The 5dπ level of ClNa²⁷⁺ at R = 2.5 bohr

An electron in ℝ³ has H = −½Δ − 17/r_A − 11/r_B in atomic units, with A and B fixed 2.5 apart. In ξ = (r_A+r_B)/2.5 and η = (r_B−r_A)/2.5, 5dπ has axial angular momentum m = 1, 2 nodes in ξ and one node in η. We enclose the 5dπ eigenvalue E.

Bounds are rounded outwards (lower ones down, upper ones up). Gaps and percentages come from the printed numbers, unless stated otherwise.

At R = 0 the level is the 5d state of charge 28, at −392/25. 4pπ and 5dπ never cross, so at large R they end at −289/32 (n = 4 on A) and −289/50 (n = 5 on A), 5dπ with parabolic numbers n₁ = 2, n₂ = 1.

With E = −(8/25)p², 2r_Ar_B(H−E) splits into
X = −∂(ξ²−1)∂ + 1/(ξ²−1) + p²(ξ²−1) − 70ξ on ξ > 1 and Y = −∂(1−η²)∂ + 1/(1−η²) + p²(1−η²) − 15η on |η| < 1.
Let α be X's third eigenvalue, and β Y's second. Both grow with p, and they cancel at the p of 5dπ. So any p and λ with α ≥ λ ≥ −β prove E ≥ −(8/25)p², and the reverse inequalities prove the reverse.

For a lower bound take p = 5.44 and λ = −25.2, and put ν = 70/2p = 875/136 and x = 10.88(ξ−1). Expand in Laguerre functions, f = √x e^(−x/2) Σ cₖLₖ⁽¹⁾(x), whose squared norms go as the binomials C(k+1,1). X is the diagonal 21.76(k+1) − ν(ν−1) − 70, plus D†D with D = x d/dx + x/2 − 739/136, minus 5.44/(x+21.76). D†D is a sum of squares that link neighbouring k. The last term is −1/4 plus more squares, since f²x/(x+21.76) is the minimum of (f−d)² + xd²/21.76 over a second series d with coefficients dₖ. Dropping the squares that reach k ≥ 5 can only lower X + 25.2. It leaves a diagonal tail ≥ 50.5 and this form, exact in the proof and rounded here:
−58.25c₀² − 72.98c₁² − 44.19c₂² + 28.12c₃² + 143.9c₄² + (4.934c₀ + 2c₁)² + 2(3.934c₁ + 3c₂)² + 3(2.934c₂ + 4c₃)² + 4(1.934c₃ + 5c₄)² + 0.25(c₀ − d₀)² + 0.5(c₁ − d₁)² + 0.75(c₂ − d₂)² + (c₃ − d₃)² + 1.25(c₄ − d₄)² + 0.02298(d₀ − d₁)² + 0.06893(d₁ − d₂)² + 0.1379(d₂ − d₃)² + 0.2298(d₃ − d₄)².
Gaussian elimination, here and below on the exact form, gives the pivots 0.273 (d₀), −33.9 (c₀), 0.590 (d₁), −35.1 (c₁), 0.949 (d₂), 15.6 (c₂), 1.35 (d₃), 12.2 (c₃), 1.44 (d₄), 122 (c₄). Each negative one counts an eigenvalue under λ, and with 2 negative pivots, α ≥ −25.2.

On series Σ (2l+1)uₗPₗ⁽¹⁾(η) of associated Legendre functions, Y − 25.2 has the form Σ C(l+1,2)[(2l+1)(l²+l−40.2)uₗ² + 15(l+2)(uₗ−uₗ₊₁)² + 29.5936(l+2)(l+3)(uₗ−uₗ₊₂)²/(2l+3)]. Dropping the squares that reach l ≥ 10 leaves a tail ≥ 69.8 and this symmetric 9×9 band matrix:
l | diagonal | to l+1 | to l+2 | pivot
1 | 1.425 | −45 | −71.02 | 1.42
2 | −34.34 | −180 | −253.7 | −1456
3 | 108.5 | −450 | −591.9 | 602
4 | 915.6 | −900 | −1130 | 959
5 | 3296 | −1575 | −1912 | 1817
6 | 8699 | −2520 | −2983 | 3450
7 | 19235 | −3780 | −4387 | 8995
8 | 31625 | −5400 | – | 21226
9 | 52366 | – | – | 45984
With one negative pivot, β ≥ 25.2 and E ≥ −(8/25)(5.44)² ≥ −9.47.

For an upper bound keep every square, but set the coefficients with k ≥ 5 or l ≥ 10 to zero, which can only raise α and β. At p = 5.4, λ = −25.5 and ν = 175/27, X + 25.5 gives
−58.68c₀² − 74.16c₁² − 46.43c₂² + 24.49c₃² + 138.6c₄² + (4.981c₀ + 2c₁)² + 2(3.981c₁ + 3c₂)² + 3(2.981c₂ + 4c₃)² + 4(1.981c₃ + 5c₄)² + 5(0.9815c₄)² + 0.25(c₀ − d₀)² + 0.5(c₁ − d₁)² + 0.75(c₂ − d₂)² + (c₃ − d₃)² + 1.25(c₄ − d₄)² + 0.02315(d₀ − d₁)² + 0.06944(d₁ − d₂)² + 0.1389(d₂ − d₃)² + 0.2315(d₃ − d₄)² + 0.3472d₄²,
with pivots 0.273 (d₀), −33.8 (c₀), 0.591 (d₁), −35.5 (c₁), 0.950 (d₂), 14.4 (c₂), 1.35 (d₃), 0.0666 (c₃), 1.56 (d₄), −26599 (c₄), so α < −25.5. Y − 25.5 gives Σ C(l+1,2)[(2l+1)(l²+l−40.5)uₗ² + 15(l+2)(uₗ−uₗ₊₁)² + 29.16(l+2)(l+3)(uₗ−uₗ₊₂)²/(2l+3)]:
l | diagonal | to l+1 | to l+2 | pivot
1 | −0.516 | −45 | −69.98 | −0.516
2 | −42.56 | −180 | −249.9 | 3882
3 | 86.18 | −450 | −583.2 | 540
4 | 868.3 | −900 | −1113 | 844
5 | 3210 | −1575 | −1884 | 1455
6 | 8557 | −2520 | −2939 | 1462
7 | 19017 | −3780 | −4323 | −9932
8 | 37475 | −5400 | – | 58305
9 | 67718 | – | – | 69550
With 2 negative pivots, β < 25.5 and E < −9.33.

Keeping N Laguerre and L Legendre terms, and tuning p, gives these bounds on E. The spreads are the distances between the two bounds on α, and on β, at the true p.
N | L | α spread | β spread | lower | upper | gap/(−E) | time
0 | 0 | – | – | −19.9 | none | – | 4 ms
4 | 3 | 0.6 | 26 | −13.8 | −8.6 | 55% | 9 ms
4 | 5 | 0.6 | 7 | −10.3 | −9.1 | 13% | 30 ms
4 | 7 | 0.6 | 1 | −9.62 | −9.35 | 2.9% | 10 ms
5 | 9 | 0.005 | 0.03 | −9.4003 | −9.3959 | 0.047% | 9 ms
6 | 11 | 4×10⁻⁸ | 0.0002 | −9.396432 | −9.396400 | 0.00034% | 10 ms
6 | 13 | 4×10⁻⁸ | 9×10⁻⁷ | −9.39640244 | −9.39640231 | 1.4×10⁻⁶% | 30 ms
The first row, with no squares, solves 12p + 35/p − 1225/p² = 79.25. With long cuts but one whole group of squares omitted, the bound is −13.8 without p²(1−η²) (47% too low), −13.0 without 15(1−η) (38% too low), −11.2 without D†D (19% too low) and −9.4031 without the differences of the dₖ (0.071% too low).

Uncertified, the eigenfunctions of X and Y for 5dπ have ⟨ξ⟩ = 1.599, ⟨ξ²⟩ = 2.804, ⟨η⟩ = 0.509 and ⟨η²⟩ = 0.369. So ⟨1/r_A⟩ = (4/5)(1.599 + 0.509)/(2.804 − 0.369) = 0.693, ⟨1/r_B⟩ = (4/5)(1.599 − 0.509)/(2.804 − 0.369) = 0.358. Their unrounded values give ⟨−½Δ⟩ = 6.32 and, by the virial theorem, dE/dR = 1.2.

Going through the components of 5d, cuts that reach a gap of 0.01% before rounding give:
level | ξ, η nodes | p | N | L | E
5dσ | 2, 2 | 6.1 | 5 | 9 | [−11.922, −11.920]
5dπ | 2, 1 | 5.4 | 6 | 10 | [−9.3968, −9.3963]
5dδ | 2, 0 | 5.3 | 5 | 9 | [−8.9662, −8.9659]
This proves 5dσ < 5dπ < 5dδ.